Anticommuting sets for eight Pauli strings on three qubits

Each site has a spin ½ with Pauli matrices X, Y, Z, and a string is a product of these. Enclose the lowest eigenvalue E₀ of
  (a) H = 3Z₁ + X₁X₂ + 3X₁X₃ + Z₂Y₃ + 2Y₁Z₂X₃ + Y₁Y₂X₃ − 2Z₁X₂Z₃ − X₁X₂Y₃
  (b) H = 3Z₁ − 3X₁X₂ − X₁X₃ + 3Z₂Y₃ + 3Y₁Z₂X₃ + Y₁Y₂X₃ − 2Z₁X₂Z₃ + 2X₁X₂Y₃
  (c) H = Z₁ − X₁X₂ − X₁X₃ + Z₂Y₃ − Y₁Z₂X₃ − Y₁Y₂X₃ + Z₁X₂Z₃ + X₁X₂Y₃

Bounds are rounded outwards (lower ones down, upper ones up). Percentages come from the rounded numbers as printed.

(a) Giving each term its own lowest eigenvalue, E₀ ≥ −14. These terms anticommute:
  Z₁ with X₁X₂, X₁X₃, Y₁Z₂X₃, Y₁Y₂X₃, X₁X₂Y₃
  X₁X₂ with Z₂Y₃, Z₁X₂Z₃
  X₁X₃ with Z₂Y₃, Y₁Z₂X₃, Y₁Y₂X₃, X₁X₂Y₃
  Z₂Y₃ with Y₁Z₂X₃, X₁X₂Y₃
  Y₁Z₂X₃ with Y₁Y₂X₃, Z₁X₂Z₃, X₁X₂Y₃
  Y₁Y₂X₃ with Z₁X₂Z₃, X₁X₂Y₃
A sum Σ aP of mutually anticommuting strings squares to Σ a², so it is at least −√(Σ a²). Splitting the terms into such groups,
  3Z₁ + 3X₁X₃ + 2Y₁Z₂X₃ + Y₁Y₂X₃ − X₁X₂Y₃ ≥ −√(9 + 9 + 4 + 1 + 1) = −2√6
  X₁X₂ − 2Z₁X₂Z₃ ≥ −√(1 + 4) = −√5
  Z₂Y₃ ≥ −1
and E₀ ≥ −1 − √5 − 2√6 ≥ −8.1351.

Putting a = ⟨P⟩ gives Σ⟨P⟩² ≤ 1 on any such set. These inequalities can be added with weights, even where the sets overlap. The weighted sets
  3 × {X₁X₂, Z₁X₂Z₃}
  6 × {Z₁, X₁X₃, Y₁Z₂X₃, Y₁Y₂X₃, X₁X₂Y₃}
  2 × {X₁X₃, Z₂Y₃, Y₁Z₂X₃, X₁X₂Y₃}
add up to 6⟨Z₁⟩² + 3⟨X₁X₂⟩² + 8⟨X₁X₃⟩² + 2⟨Z₂Y₃⟩² + 8⟨Y₁Z₂X₃⟩² + 6⟨Y₁Y₂X₃⟩² + 3⟨Z₁X₂Z₃⟩² + 8⟨X₁X₂Y₃⟩² ≤ 11. By Cauchy–Schwarz, with each squared coupling divided by its coefficient in that sum,
  ⟨H⟩² ≤ 11·(9/6 + 1/3 + 9/8 + 1/2 + 4/8 + 1/6 + 4/3 + 1/8) = 737/12,
so E₀ ≥ −7.8369.

For an upper bound, take the state (unnormalized, with Z = 1 on ↑):
  (1 − i)|↑↑↑⟩ + (1 + 2i)|↑↑↓⟩ + (2 + 2i)|↑↓↑⟩ + (2 − i)|↑↓↓⟩ + (−1 − 6i)|↓↑↑⟩ − 6|↓↑↓⟩ + 6i|↓↓↑⟩ + (−6 − i)|↓↓↓⟩ on sites 1, 2 and 3, with ⟨Z₁⟩ = ⟨Z₂Y₃⟩ = −63/83, ⟨X₁X₂⟩ = −40/83, ⟨X₁X₃⟩ = −39/83, ⟨X₁X₂Y₃⟩ = 12/83, ⟨Y₁Y₂X₃⟩ = −15/83, ⟨Y₁Z₂X₃⟩ = −32/83, ⟨Z₁X₂Z₃⟩ = 72/83
This gives ⟨H⟩ = 3·(−63/83) − 40/83 + 3·(−39/83) − 63/83 + 2·(−32/83) − 15/83 − 2·(72/83) − 12/83 = −644/83 ≤ −7.7590.

Hence −7.8369 ≤ E₀ ≤ −7.7590, a gap of 1.0% of the trial energy's depth below the spectrum's mean (at 0). Numerically (uncertified) E₀ ≈ −7.7923, so the lower bound has 57% of the slack. In the numerical ground state the sets have Σ⟨P⟩² ≈ 0.99, 1.00, 0.99. Equality in the bound would need, among other things, ⟨Z₁X₂Z₃⟩ ≈ 0.94 and ⟨Y₁Y₂X₃⟩ ≈ −0.23, where that state has 0.88 and −0.16.

(b) Term by term, E₀ ≥ −18. Grouping the terms,
  3Z₁ − X₁X₃ + 3Y₁Z₂X₃ + Y₁Y₂X₃ + 2X₁X₂Y₃ ≥ −√(9 + 1 + 9 + 1 + 4) = −2√6
  −3X₁X₂ + 3Z₂Y₃ ≥ −√(9 + 9) = −3√2
  −2Z₁X₂Z₃ ≥ −2
and E₀ ≥ −2 − 3√2 − 2√6 ≥ −11.1417.

The weighted sets
  4 × {X₁X₂, Z₁X₂Z₃}
  6 × {Z₁, X₁X₃, Y₁Z₂X₃, Y₁Y₂X₃, X₁X₂Y₃}
  3 × {X₁X₂, Z₂Y₃}
  3 × {X₁X₃, Z₂Y₃, Y₁Z₂X₃, X₁X₂Y₃}
add up to 6⟨Z₁⟩² + 7⟨X₁X₂⟩² + 9⟨X₁X₃⟩² + 6⟨Z₂Y₃⟩² + 9⟨Y₁Z₂X₃⟩² + 6⟨Y₁Y₂X₃⟩² + 4⟨Z₁X₂Z₃⟩² + 9⟨X₁X₂Y₃⟩² ≤ 16. By Cauchy–Schwarz,
  ⟨H⟩² ≤ 16·(9/6 + 9/7 + 1/9 + 9/6 + 9/9 + 1/6 + 4/4 + 4/9) = 7064/63,
so E₀ ≥ −10.5891.

For an upper bound, take the state:
  (1 + i)|↑↑↑⟩ − |↑↑↓⟩ + 2i|↑↓↑⟩ + (2 − i)|↑↓↓⟩ + (−1 + 6i)|↓↑↑⟩ + 6|↓↑↓⟩ + (2 − 2i)|↓↓↑⟩ + (2 + i)|↓↓↓⟩ on sites 1, 2 and 3, with ⟨Z₁⟩ = ⟨Z₂Y₃⟩ = −37/49, ⟨X₁X₂⟩ = 22/49, ⟨X₁X₃⟩ = 15/49, ⟨X₁X₂Y₃⟩ = −26/49, ⟨Y₁Y₂X₃⟩ = −9/49, ⟨Y₁Z₂X₃⟩ = −6/49, ⟨Z₁X₂Z₃⟩ = 30/49
This gives ⟨H⟩ = 3·(−37/49) − 3·(22/49) − 15/49 + 3·(−37/49) + 3·(−6/49) − 9/49 − 2·(30/49) + 2·(−26/49) = −442/49 ≤ −9.0204.

Hence −10.5891 ≤ E₀ ≤ −9.0204, a gap of 17% of the trial energy's depth below the spectrum's mean (at 0). Numerically E₀ ≈ −9.0881, so the lower bound has 96% of the slack. In the ground state the sets have Σ⟨P⟩² ≈ 0.52, 1.00, 0.72, 0.95. Equality in the bound would need, among other things, ⟨Y₁Z₂X₃⟩ ≈ −0.50, ⟨X₁X₂⟩ ≈ 0.65 and ⟨Z₁X₂Z₃⟩ ≈ 0.76, where that state has −0.22, 0.42 and 0.59.

(c) Term by term, E₀ ≥ −8. Grouping the terms,
  Z₁ − X₁X₃ − Y₁Z₂X₃ − Y₁Y₂X₃ + X₁X₂Y₃ ≥ −√(1 + 1 + 1 + 1 + 1) = −√5
  −X₁X₂ + Z₁X₂Z₃ ≥ −√(1 + 1) = −√2
  Z₂Y₃ ≥ −1
and E₀ ≥ −1 − √2 − √5 ≥ −4.6503.

The weighted sets
  4 × {X₁X₂, Z₁X₂Z₃}
  6 × {Z₁, X₁X₃, Y₁Z₂X₃, Y₁Y₂X₃, X₁X₂Y₃}
  1 × {X₁X₂, Z₂Y₃}
  3 × {X₁X₃, Z₂Y₃, Y₁Z₂X₃, X₁X₂Y₃}
add up to 6⟨Z₁⟩² + 5⟨X₁X₂⟩² + 9⟨X₁X₃⟩² + 4⟨Z₂Y₃⟩² + 9⟨Y₁Z₂X₃⟩² + 6⟨Y₁Y₂X₃⟩² + 4⟨Z₁X₂Z₃⟩² + 9⟨X₁X₂Y₃⟩² ≤ 14. By Cauchy–Schwarz,
  ⟨H⟩² ≤ 14·(1/6 + 1/5 + 1/9 + 1/4 + 1/9 + 1/6 + 1/4 + 1/9) = 287/15,
so E₀ ≥ −4.3742.

For an upper bound, take the state:
  (2 − 2i)|↑↑↑⟩ + |↑↑↓⟩ + (1 + 2i)|↑↓↑⟩ + (3 + 2i)|↑↓↓⟩ + (2 + 5i)|↓↑↑⟩ + 6|↓↑↓⟩ + (3 + 2i)|↓↓↑⟩ + (−3 + i)|↓↓↓⟩ on sites 1, 2 and 3, with ⟨Z₁⟩ = −61/115, ⟨X₁X₂⟩ = 58/115, ⟨X₁X₃⟩ = 52/115, ⟨Z₂Y₃⟩ = −66/115, ⟨X₁X₂Y₃⟩ = −58/115, ⟨Y₁Y₂X₃⟩ = 54/115, ⟨Y₁Z₂X₃⟩ = 4/23, ⟨Z₁X₂Z₃⟩ = −78/115
This gives ⟨H⟩ = −61/115 − 58/115 − 52/115 − 66/115 − 4/23 − 54/115 − 78/115 − 58/115 = −447/115 ≤ −3.8869.

Hence −4.3742 ≤ E₀ ≤ −3.8869, a gap of 13% of the trial energy's depth below the spectrum's mean (at 0). Numerically E₀ ≈ −3.9104, so the lower bound has 95% of the slack. In the ground state the sets have Σ⟨P⟩² ≈ 0.69, 1.00, 0.63, 0.85. Equality in the bound would need, among other things, ⟨Y₁Z₂X₃⟩ ≈ 0.36, ⟨X₁X₂⟩ ≈ 0.64 and ⟨Z₂Y₃⟩ ≈ −0.80, where that state has 0.16, 0.45 and −0.65.